Relaxation rate of a kinetically constrained three-state chain

In equilibrium the sites of an infinite chain independently hold 0, 1 or 2, with probabilities 1/4, 1/2 and 1/4. Site i is redrawn at rate 1 in the surroundings 0·0, 0·1, 0·2, 1·2, 2·1, 2·2 and at rate 2 in the surroundings 1·1, 2·0 (the dot is site i), and is frozen otherwise. Bound the generator's gap Δ.

All bounds are rounded outwards (lower ones down, upper ones up). The percentage width comes from the printed bounds, as does the percentage after “at least”, which is rounded down.

Minus the generator is H = Σhᵢ, where hᵢ = g(1 − average over site i), and the rate g depends on the context, which is written with a dot for that site. A site with 1 on its right is always mobile, so that string can spread to free any site, and only constants are invariant.

On 2 free sites (in parentheses) between fixed ones, the slowest blocks of H are
0(00,01,02,10,11,12,20,21,22)0: [[6,−2,−1,−2,0,0,−1,0,0], [−1,5,−1,0,−2,0,0,−1,0], [−1,−2,6,0,0,−2,0,0,−1], [−1,0,0,2,0,0,−1,0,0], [0,−1,0,0,2,0,0,−1,0], [0,0,−1,0,0,2,0,0,−1], [−1,0,0,−2,0,0,9,−4,−2], [0,−1,0,0,−2,0,−2,7,−2], [0,0,−1,0,0,−2,−2,−4,9]]/4, characteristic polynomial x(x − 1)²(4x³ − 20x² + 27x − 7)², eigenvalues 0, 0.338 (×2), 1 (×2), 1.82 (×2), 2.84 (×2)
2(00,01,02,10,11,12,20,21,22)0: [[9,−2,−1,−4,0,0,−2,0,0], [−1,5,−1,0,−2,0,0,−1,0], [−1,−2,6,0,0,−2,0,0,−1], [−2,0,0,4,0,0,−2,0,0], [0,−1,0,0,2,0,0,−1,0], [0,0,−1,0,0,2,0,0,−1], [−2,0,0,−4,0,0,12,−4,−2], [0,−1,0,0,−2,0,−2,7,−2], [0,0,−1,0,0,−2,−2,−4,9]]/4, characteristic polynomial x(4x³ − 20x² + 27x − 7)(16x⁵ − 144x⁴ + 465x³ − 663x² + 415x − 88), eigenvalues 0, 0.338, 0.428, 1.13, 1.19, …

A short certificate, checked exactly, is M = 0.58{h₁,h₂} + 0.42{h₂,h₃} + {h₁,h₃} + ΣᵢΣ_P aᵢ(P) g(P) Pᵢ ≥ 0, where h = Σg(P) P, with one projector P for each context:
context | g | a₁, a₂, a₃ | g − Σa
0·0 | 1 | −0.2, 0.7, 0.25 | 0.25
0·1 | 1 | 0.35, 0.18, 0.22 | 0.25
0·2 | 1 | 0.25, 0.25, 0.25 | 0.25
1·1 | 2 | 0.73, 0.9, 0.12 | 0.25
1·2 | 1 | 0.43, 0.32, 0 | 0.25
2·0 | 2 | −0.18, 1.2, 0.73 | 0.25
2·1 | 1 | 0.45, 0.3, 0 | 0.25
2·2 | 1 | 0.45, 0.2, 0.1 | 0.25
The anticommutators have total weight 1 at each distance up to 2, as in H², and farther terms commute and have products ≥ 0. So the translates of M add up to at most H² − 0.25H, and Δ ≥ 0.25.

Upper bounds. A test function Σₓe^(ikx)uₓ gives Δ ≤ f/S, its Dirichlet form over its variance, per site. Below, [w] is 1 where the string w occurs and 0 elsewhere. For u = [100] at k = π, f sums probability × rate × |change|² over one direction of each move that contributes: 0(2→1)00 1/256 × 1/2 × 1; 00(1→0)00 1/512 × 1/4 × 1; 10(1→0)01 1/128 × 1/4 × 1; 10(1→0)02 1/256 × 1/4 × 1; 10(1→0)1 1/32 × 1/4 × 1; 10(1→0)2 1/64 × 1/4 × 1; 10(2→0) 1/32 × 1/4 × 1; 20(1→0)00 1/512 × 1/4 × 1; 2(1→0)00 1/128 × 1/2 × 1; 2(2→1)00 1/256 × 1 × 1. S is the Fourier sum of the covariances at all distances. The best few distinct bounds from each length of string, with k the best multiple of π/2 or π/3 for each u:
u | mean | covariance at distance 0, 1, … | k | S | f | Δ ≤
[0] | 1/4 | 3/16 | 0 | 3/16 | 57/256 | 19/16
[00] | 1/16 | 15/256, 3/256 | 0 | 21/256 | 27/256 | 9/7
[10] | 1/8 | 7/64, −1/64 | π | 9/64 | 21/128 | 7/6
[100] | 1/32 | 31/1024, −1/1024, −1/1024 | π | 31/1024 | 17/512 | 34/31
[120] | 1/32 | 31/1024, −1/1024, −1/1024 | π | 31/1024 | 11/256 | 44/31
Optimizing u on 1, 2, 3, 4, 5 sites (2, 6, 18, 54, 162 parameters, 0.2 s) gives Δ ≤ 19/16, 0.978, 0.700, 0.6569, 0.6546 at k = 0, π, π, π, π.

Lower bounds. Let εₘ be the least nonzero level of m consecutive terms with the worst fixed boundary. Terms more than 1 apart commute, so their products are ≥ 0, and ‖h‖ ≤ 2. Squaring the block and adding its translates, as Knabe did, then gives Δ ≥ (mεₘ − 2)/(m − 1), which no length below makes positive. More flexibly, a semidefinite program makes Σᵢⱼhᵢhⱼ/(m − |i − j|) − γΣhᵢ/m + Y⊗1 − 1⊗Y ≥ 0 on the block, where Y acts on the excited states of m − 1 terms, within each class of strings that they connect. Over all translates Y cancels and only distant products are missing, so H² ≥ γH and Δ ≥ γ.
m | largest matrix | εₘ ≥ | that boundary | unknowns in Y | γ | seconds
2 | 9 | 0.3382 | 0…0 | 24 | fails (≈ −0.0025) | 0.03
3 | 27 | 0.1957 | 1…0 | 316 | 0.529 | 0.2
4 | 81 | 0.2058 | 1…0 | 3159 | 0.6506 | 7
5 | 243 | 0.2065 | 1…0 | – | not run | 0.2

What mattered at m = 3. Each version of that inequality is limited by a worst block state (uncertified), whose products at distance 0, 1, … add up to about the best γ, in units of its energy. With Y = 0 it has 19, 54, 27% of its energy on successive terms, whereas Y forces equal shares.
version | % of its energy in the leading contexts | products by distance | γ
Y = 0 | 2·0: 38, 0·0: 33, 1·1: 16, 1·2: 6, the rest: 7 | 1.539, −2.012, 0.069 | none
no products beyond distance 1 | 0·0: 19, 2·0: 19, 1·1: 16, 0·1: 16, the rest: 30 | 1.349, −1.085 | 0.263
full | 0·1: 22, 1·1: 21, 1·2: 18, 0·0: 13, the rest: 26 | 1.307, −0.917, 0.139 | 0.529

So 0.6506 ≤ Δ ≤ 0.6546, a width of 0.61% of the upper bound. The level ε₅ ≤ 0.2066, with <1, 2, 25, 50, 23% of its energy on successive terms, lies at least 68% below Δ: the ends put it inside the bulk gap.